Onsager's bound for 200 ions in an anisotropic harmonic trap

200 classical point ions move in three dimensions, each of charge q = 1. A pair at distance r has the energy qq′/r, and the trap gives each particle (x² + 9y² + 16z²)/2. Enclose the lowest energy E₀.

Bounds are rounded outwards (lower ones down, upper ones up), and the balanced spring constants down. Gaps come from the printed bounds.

Onsager's idea is to smear each charge over a ball of radius a. By Newton's theorem that can only lower the repulsions, and it adds the self-energy 3q²/(5a). The result is a charged fluid, whose energy is convex in its density, so it can't lie below the fluid's equilibrium.

The fluid. A uniform ellipsoid with charge Q = 200 cancels the trap if its semi-axes have the product 3Q/26 = 300/13 and its depolarizing factors are 1/26, 9/26 and 8/13. The semi-axes X, Y, Z = 9.83355, 2.02539, 1.15868 balance spring constants of 0.99999, 8.99993, 15.99979, just below the true ones, which keeps the bound valid. Its energy is 0.9Q² R_F(X², Y², Z²) = 36000 × 0.25849637 ≈ 9305.869, with Carlson's elliptic integral.

Smearing also raises a particle's trap energy by (13/5)qa². The two costs are least at a³ = (3/26)q, when the ball has the fluid's density, and then total 0.9q²/a. So a = 0.4868, and with the unrounded a each particle costs 1.84867. Subtracting 369.734 gives E₀ ≥ 8936.13.

The best of 93 numerical descents gives 8936.13 ≤ E₀ ≤ 8941.69. Smearing adds 9.480 to each of its second moments Σqx², which the table compares with the fluid's.
axis | fluid's edge | farthest particle | fluid's moment | crystal's | smeared crystal's
x | 9.83 | 9.28 | 3868 | 3856 | 3865
y | 2.03 | 1.66 | 164.1 | 154.6 | 164.1
z | 1.16 | 0.77 | 53.70 | 44.62 | 54.10

Overlapping balls account for 13.9% of the gap (uncertified, from unrounded values): 733 pairs within 0.97, the closest at 0.74. The rest is the smeared crystal's energy above the fluid's. Relative to the correlation energy, 364.2, by which the crystal undercuts the 9305.869 of the fluid, the gap is 1.5%. Other shapes, each at its best size, do no better:
smearing | lower bound | gap
hollow spheres | 8917.6 | 6.6%
Gaussian clouds | 8923.5 | 5.0%

By the virial theorem the trap holds a third of E₀, so in any ground state its energy is between 2978.71 and 2980.57.